Moment bounds for ions of spin 1/2 and 3/2 joined by a ligand at 80°

The cluster has six orbitals and eight electrons, with model parameters in eV:
- ion A: orbital d₁ at ε = 0; U = 3
- ligand L: orbitals x and y at ε = −6; U = 4, J = 1.2
- ion B: orbitals d₁, d₂ and d₃ at ε = −4; U = 3, J = 0.5
Each atom has Σ εᵢnᵢ + U Σ nᵢ↑nᵢ↓, plus Kanamori's (U − 5J/2)nᵢnⱼ − 2J Sᵢ·Sⱼ + J(c†ᵢ↑c†ᵢ↓cⱼ↓cⱼ↑ + h.c.) for each pair of its orbitals. The hopping −t Σσ (c†ᵢσ cⱼσ + h.c.) has t = 0.64 for A(d₁)–L(x); t = −0.64 for B(d₁)–L(x); t = 0.77 for A(d₁)–L(y) and B(d₁)–L(y).

E(S) is this finite model's lowest energy with total spin S, measured from −19.5 eV, the rounded minimum without hopping. Do high-degree operators on single atoms or bilinears between atoms give the better lower bound?

Bounds are rounded outwards (lower ones down, upper ones up). Gaps and percentages come from the printed numbers, and those marked ≤ are rounded up.

Writing n(s) for n electrons with spin s, the interacting atoms have these lowest energies at and near their fillings:
- A: 0(0) at 0; 1(1/2) at 0; 2(0) at 3
- L: 2(0) at −9.2; 2(1) at −11.6; 3(1/2) at −12; 4(0) at −12
- B: 2(0) at −5.5; 2(1) at −6.5; 3(1/2) at −6; 3(3/2) at −7.5; 4(0) at −3.5; 4(1) at −4.5

Without hopping, a lowest state has 1(1/2) on A, 4(0) on L and 3(3/2) on B, at −12 − 7.5. With it, numerical eigenvectors give E(0) ≤ 0.5604, E(1) ≤ −0.59914 and E(2) ≤ −0.60292. For certified lower bounds we minimize ⟨H⟩ over symmetric moments that make ⟨X†Y⟩ positive semidefinite for X and Y in one list for the whole cluster, in a state annihilated by Σnᵢ − 8, by the total Sᶻ − S and S⁺, and by operators that lead to an impossible sector. The list always has 1, c, c† and the bilinears within each atom.

One route adds the bilinears between atoms, which gives the D, Q and G conditions. The other makes each interacting atom's density matrix positive, and adds the spin-½ parts of its cubic operators c†cc and quintic ones c†c†ccc, with adjoints, in which just one orbital, a hopping one, appears an odd number of times. For example, with L's orbitals numbered in order, the commutator of c₁↑ with that atom's energy is −6c₁↑ + 4n₁↓c₁↑ + 0.4n₂↑c₁↑ + 1.6n₂↓c₁↑ − 1.2S⁻₂c₁↓ + 1.2c†₁↓c₂↓c₂↑. Spin dressing adds Sᶻc↑ + S⁻c↓, with an ion's spin and another atom's hopping electron.

constraints | moments for each S | seconds | E(1) ≥ | E(2) ≥ | gap/|E(1)|
atomic density matrices | 165, 165 | 0.6 | −0.729 | −0.6056 | 22%
those + cubic | 315, 315 | 1.5 | −0.6326 | −0.60293 | 5.6%
those + cubic + quintic | 827, 827 | 9.0 | −0.6301 | −0.60293 | 5.2%
DQG | 278, 278 | 0.7 | −0.59915 | −0.60293 | ≤0.01%
DQG + atomic density matrices | 323, 323 | 2.0 | −0.59915 | −0.60293 | ≤0.01%
both routes | 923, 923 | 15 | −0.59915 | −0.60293 | ≤0.01%
both + spin dressing | 1227, 1227 | 32 | −0.59915 | −0.60293 | ≤0.01%

For the triplet, which hopping takes down to −0.599 eV, DQG ends within 0.01 meV, while the atomic route leaves 30.96 meV. The trial states put the triplet 3.78 meV above the quintet, and the table proves at least 3.77 meV. These are some uncertified optimal moments for S = 1, each rounded on its own, where a hop is Σσ (c†c + h.c.).

mean of | first row | with cubic | DQG | last row | trial state, symmetrized
electrons in A(d₁) | 1.000 | 1.036 | 1.080 | 1.080 | 1.080
electrons in L(x) | 1.956 | 1.925 | 1.938 | 1.938 | 1.938
electrons in L(y) | 1.809 | 1.883 | 1.902 | 1.902 | 1.902
electrons in B(d₁) | 1.000 | 1.066 | 1.080 | 1.080 | 1.080
electrons in B(d₂) | 1.117 | 1.045 | 1.000 | 1.000 | 1.000
spin squared on A | 0.750 | 0.722 | 0.690 | 0.690 | 0.690
spin squared on B | 3.332 | 3.473 | 3.609 | 3.609 | 3.609
hop A(d₁)–L(x) | 0.206 | 0.379 | 0.329 | 0.329 | 0.329
hop A(d₁)–L(y) | 0.767 | 0.502 | 0.433 | 0.433 | 0.433
hop L(x)–B(d₁) | −0.201 | −0.351 | −0.329 | −0.329 | −0.329
hop L(y)–B(d₁) | 0.760 | 0.468 | 0.433 | 0.433 | 0.433
spin product of A and B | −1.011 | −1.070 | −1.118 | −1.118 | −1.118

Scaling every hopping changes the comparison as follows, leaving out S = 2 (within 1 meV throughout).

S | factor | E(S) ≤ | with cubic | gap | DQG | gap
1 | 0.25 | −0.041430 | −0.04159 | 0.39% | −0.041431 | ≤0.01%
1 | 0.5 | −0.16191 | −0.1644 | 1.5% | −0.16192 | ≤0.01%
1 | 2 | −1.96521 | −2.248 | 14% | −1.96523 | ≤0.01%
1 | 4 | −6.81836 | −7.024 | 3.0% | −6.81905 | ≤0.02%